Second-order bounds on the dipole moment μ_z of H₂SiNH₂⁺

H₂SiNH₂⁺ has the twofold axis z pointing from Si to N, and its two ends twisted by τ from the planar (yz) form. It has Si–H = 1.47 Å, Si–N = 1.65 Å, N–H′ = 1.02 Å, ∠HSiN = 117°, ∠H′NSi = 124° and τ = 0°. Ĥ is the Coulomb Hamiltonian of 8 electrons (16 more are frozen) in 9 orbitals: 2b₂² 7a₁² 3b₂² 2b₁² of Hartree–Fock (RHF) in cc-pVDZ, and the lowest 5 of the 6 virtual combinations closest to the STO-3G space. Its rounded integrals define a finite-basis problem, not the continuum one. Energies are in Eh, with totals counted from E(RHF) = −345.460 Eh. The Fock levels are 2b₂ −0.908 (58% on N), 7a₁ −0.814 (35% on N), 3b₂ −0.747 (59% on H), 2b₁ −0.677 (84% on N), 3b₁ −0.074 (85% on Si), 8a₁ 0.089 (47% on H), 9a₁ 0.240 (51% on Si), 4b₂ 0.266 (41% on Si) and 10a₁ 0.405 (42% on H′). Percentages are uncertified weights of orbitals on sets of like atoms and, below, of vectors in excitations i → a of the RHF determinant (only the largest are listed).

ψ is the lowest of 1408 ¹A₁ states (in C₂v), and A is the dipole moment μ_z, Σqz over all charges q, about the centre of nuclear charge (in D). Operators are projected on these states. Enclose ⟨A⟩ in ψ with a width quadratic in the error of the trial states φ: configuration interaction with at most a given number of unpaired electrons, the seniority. A sharp floor under the second level may be used. Bounds are rounded outwards. Widths are taken from the printed bounds; other table entries, intermediate steps and diagnostics use unrounded values.

As exceptions, shares of the width and ratios quoted in the text come from the printed numbers. The bound s on the sine of φ's angle to ψ is rounded up.

The one-electron matrix of A has the rounded eigenvalues −7.76, −6.39, −4.95, −2.32, 0.16, 2.65, 3.28, 5.59, 5.95, and the frozen electrons add 7.68. Filling the unrounded ones from either end with 4 pairs gives A₋ = −35.2 ≤ A ≤ A₊ = 42.7. The second ¹A₁ level (86% 2b₁ → 3b₁), rounded down, is β = 0.285. A verified Cholesky factorization of Ĥ − β plus a rank-one term proves that only ψ lies below it (this step needs the whole matrix, and is not timed below). Let E and a be the means in φ, r = (Ĥ − E)φ, σ = ‖r‖ and f = (A − a)φ. By Temple and Eckart, the sine of φ's angle to ψ is at most s = σ/√(σ² + (β − E)²).

For x ⊥ φ, subtracting [Ĥ, |x⟩⟨φ| − |φ⟩⟨x|] from A leaves ⟨A⟩ unchanged since ψ is an eigenstate (the hypervirial theorem). In φ, the mean becomes a′ = a − 2⟨r, x⟩ and the spread ρ = ‖f − Kx‖, where K is Ĥ − E projected off φ. Splitting ψ along and across φ then puts ⟨A⟩ between a′ ∓ 2sρ + s²(A∓ − a′ ∓ 2σ‖x‖), and solving Kx ≈ f removes the term linear in s.

Seniority 4 has E = −0.0399 and σ = 0.01780, so s = 0.01780/√(0.01780² + 0.3249²) ≈ 0.0548. It has a = −0.134, ‖f‖ = 5.804 and ⟨r, f⟩ = −0.00164. On f, K has mean 0.66860 and root mean square 0.70847, so the best multiple is x = (0.66860/0.70847²) f = 1.33 f, with ρ = 5.804×√(1 − (0.66860/0.70847)²) ≈ 1.92. With x minimizing ρ among m vectors f, Kf, …:
m | ms | ρ | ‖x‖ | a′ | 2sρ | lower | upper
0 | – | 5.80 | 0 | −0.134 | 0.635 | −0.9 | 0.7
1 | 17 | 1.92 | 7.73 | −0.129 | 0.210 | −0.45 | 0.21
2 | 35 | 1.22 | 8.86 | −0.127 | 0.134 | −0.37 | 0.14
4 | 55 | 0.616 | 10.1 | −0.125 | 0.0674 | −0.30 | 0.08
8 | 84 | 0.0710 | 10.8 | −0.124 | 0.00776 | −0.24 | 0.02
16 | 130 | 0.000472 | 10.8 | −0.124 | 5.16×10⁻⁵ | −0.23 | 0.01

At m = 8 the bounds are −0.124 − 0.00776 − 0.00299×(35.08 + 0.38) and −0.124 + 0.00776 + 0.00299×(42.82 + 0.38). The two terms in ρ are then 6.0% of the width, against 79% at m = 0. The last x is 62% 2b₁ → 3b₁, 11% 3b₂ → 4b₂ and 8.6% 7a₁ → 8a₁, and its largest contributions to a′ − a are 0.0072 (7a₁ 3b₂ 2b₁ → 3b₁ 8a₁ 4b₂), 0.0011 (7a₁ 3b₂ 2b₁ → 3b₁ 4b₂ 10a₁) and 0.00086 (2b₂ 7a₁ 2b₁ → 3b₁ 4b₂ 10a₁).

Diagonalization gives −0.1237, from which these errors are counted. Each row uses the first m within 15% of its best width, and the last column divides its width by 0.410, the distance from RHF's −0.534 to the uncertified true −0.124 (A₋ or A₊ marks a bound no better than that):
φ | dimension | σ | s | error of a | of the last a′ | width at m = 0 | m used | lower | upper | relative width
RHF | 1 | 0.226 | 0.623 | −0.41 | 0.014 | 46 | 1 | −19 | 21 | 98
seniority 0 | 126 | 0.164 | 0.476 | −0.35 | 0.016 | 31 | 2 | −11 | 12 | 56
seniority 2 | 476 | 0.145 | 0.426 | −0.12 | −0.0079 | 25 | 2 | −9 | 10 | 46
seniority 4 | 1036 | 0.0178 | 0.0548 | −0.0099 | −6.5×10⁻⁵ | 1.6 | 8 | −0.24 | 0.02 | 0.63
seniority 6 | 1366 | 0.00262 | 0.00807 | −7.4×10⁻⁵ | −2.6×10⁻⁶ | 0.20 | 16 | −0.1261 | −0.1209 | 0.013

From seniority 0 to seniority 6, s falls 59-fold, the plain width 160-fold and the corrected one 4400-fold. The RHF value, −0.53375, is first excluded by seniority 4, and seniority 6 proves that correlation in this space raises ⟨A⟩ by 0.4076 to 0.4129 D. ⟨A⟩ is negative, as seniority 6 is the first to prove. Of the uncertified shift, 0.410, changes of occupation (chiefly 7a₁ −0.019, 3b₂ −0.019, 2b₁ −0.029, 3b₁ +0.028 and 8a₁ +0.020) supply 0.127. The other 0.283 is off-diagonal, A_pq times the density matrix, with its largest terms from 2b₁–3b₁ (2×2.42×0.0823 ≈ 0.40) and 7a₁–8a₁ (2×1.83×(−0.0175) ≈ −0.064).

Changing N–H′ from 1.02 Å, with new orbitals, seniority 6 gives:
N–H′ | RHF | range | s | m | ρ | a′ | lower | upper
0.90 Å | −0.84 | [−35.6, 42.3] | 0.0038 | 16 | 0.00035 | −0.4204 | −0.4209 | −0.4197
1.20 Å | −0.06 | [−36.4, 44] | 0.027 | 8 | 0.065 | 0.281 | 0.251 | 0.316
1.40 Å | 0.48 | [−37.6, 46.5] | 0.026 | 8 | 0.068 | 0.669 | 0.641 | 0.702
1.60 Å | 1.03 | [−37.3, 48.9] | 0.018 | 16 | 0.0011 | 0.903 | 0.891 | 0.919

So ⟨A⟩ rises at each step from 0.90 Å to 1.60 Å, and it has opposite signs at 1.02 Å and 1.20 Å.